Glauber dynamics of a lattice gas on the square–octagon lattice

Every site of the square–octagon lattice (each site has 2 square bonds and 1 linking bond) has a particle (●) or none (○). A configuration's weight has a factor 3/2 per square bond with both ends occupied, 0 per linking bond with both ends occupied and 2/3 per particle. At rate 1 each site is redrawn given the rest. Bound the generator's least nonzero decay rate Δ, for all large periodic systems whose sides are multiples of 6 cells.

All bounds and ranges are rounded outwards (lower limits down, upper ones up). The percentage width comes from the printed bounds.

Dobrushin's bound. A one-site difference between two coupled copies heals at rate 1. It spreads to a neighbour no faster than its influence, the total variation by which it changes that neighbour's law. So Δ ≥ 1 − Σ influence. Throughout, outside neighbours are treated as independent, even if shared or adjacent, which only adds cases. A site's law, as one neighbour (the partner) changes, with one row for each value of its odds:
other neighbours | odds ●:○ without the partner | P(●) if the partner is ●, ○ | influence
square bond:
square ●, linking ● | 0:1 | 0, 0 | 0
square ●, linking ○ | 1:1 | 3/5, 1/2 | 1/10
square ○, linking ○ | 2:3 | 1/2, 2/5 | 1/10
linking bond:
square ●● | 3:2 | 0, 3/5 | 3/5
square ●○ | 1:1 | 0, 1/2 | 1/2
square ○○ | 2:3 | 0, 2/5 | 2/5
Here 1 − (2·0.1 + 1·3/5) gives Δ ≥ 1/5.

Pairs. Minus the generator is a sum H of projectors hₓ = 1 − (conditional average over site x), which commute unless adjacent, so H² ≥ H + Σ{h,h′} over bonds. Also {h,h′} ≥ −c(h + h′), with c the two sites' maximal correlation given the rest. The largest distinct values:
bond | their odds without each other | joint weights | c²
square | 1:1, 1:1 | [[3,2], [2,2]] | 2²/(5·4·5·4) = 1/100
linking | 3:2, 3:2 | [[0,3], [3,2]] | 9²/(3·5·3·5) = 9/25
So the largest c on each bond equals the largest influence, and this gains nothing on Dobrushin.

The coefficient of h may depend on the other sites, which h leaves alone. An exact check shows {h,h′} + ah + a′h′ ≥ 0 with these a, listed by the site's odds without its partner, for partner ●, ○ (a dash where h vanishes):
square bond: 1:1 → 0.06, 0.17; 2:3 → 0.05, 0.16
linking bond: 3:2 → –, 0.61; 1:1 → –, 0.51; 2:3 → –, 0.41
Over its bonds, a site's a add up to 2·0.06 + 0.61 = 0.73 amid square ●●, linking ○; 0.17 + 0.05 + 0.51 = 0.73 amid square ●○, linking ○; 2·0.16 + 0.41 = 0.73 amid square ○○, linking ○. The largest possible sum is 0.73, so Δ ≥ 0.27.

Clusters. A semidefinite program shares the products in H² among the bonds and the connected sets of k sites, so that each set's Σb{h,h′} + Σah is ≥ 0 for every boundary. Then Δ ≥ 1 − Σa, summed over the sets that contain a site.
k | shapes | boundary cases | Δ ≥ (each a constant) | Δ ≥ (each a depends on the neighbours) | unknowns in the latter | seconds
2 | 2 | 11 | 0.199 | 0.293 | 7 | 0.02
3 | 2 | 40 | 0.267 | 0.368 | 30 | 0.03
4 | 5 | 112 | 0.318 | 0.383 | 70 | 0.2
5 | 6 | 305 | 0.339 | 0.386 | 152 | 2
Without the positive products of non-neighbours, k = 5 gives 0.324.

Upper bound. Δ ≤ ⟨H²⟩/⟨H⟩ for any test function. Take Σεₓuₓ, with u = 1, 0 on ●, ○ and ε changing sign across linking bonds only. With dₓ = hₓuₓ, the ratio is 1 + 2Σ_bonds Re(ε*ε′)⟨dd′⟩/Σ_sites |ε|²⟨d²⟩. Each average lies between its extremes over all boundary conditions of a surrounding patch:
patch | ⟨d²⟩ | ⟨dd′⟩ square | ⟨dd′⟩ linking | Δ ≤
6 sites (0.01 s) | 0.13 to 0.183 | −0.0137 to −0.0071 | 0.0685 to 0.0811 | 0.549
10 sites (0.01 s) | 0.157 to 0.182 | −0.0135 to −0.0087 | 0.0712 to 0.0786 | 0.514
14 sites (0.02 s) | 0.16 to 0.177 | −0.0135 to −0.0104 | 0.0748 to 0.077 | 0.460
20 sites (0.5 s) | 0.164 to 0.17 | −0.0124 to −0.011 | 0.0757 to 0.0767 | 0.426
Per cell, the last is 1 + (−8·0.011 − 4·0.0757)/(4·0.17). So 0.386 ≤ Δ ≤ 0.426, a width of 9.4% of the upper bound.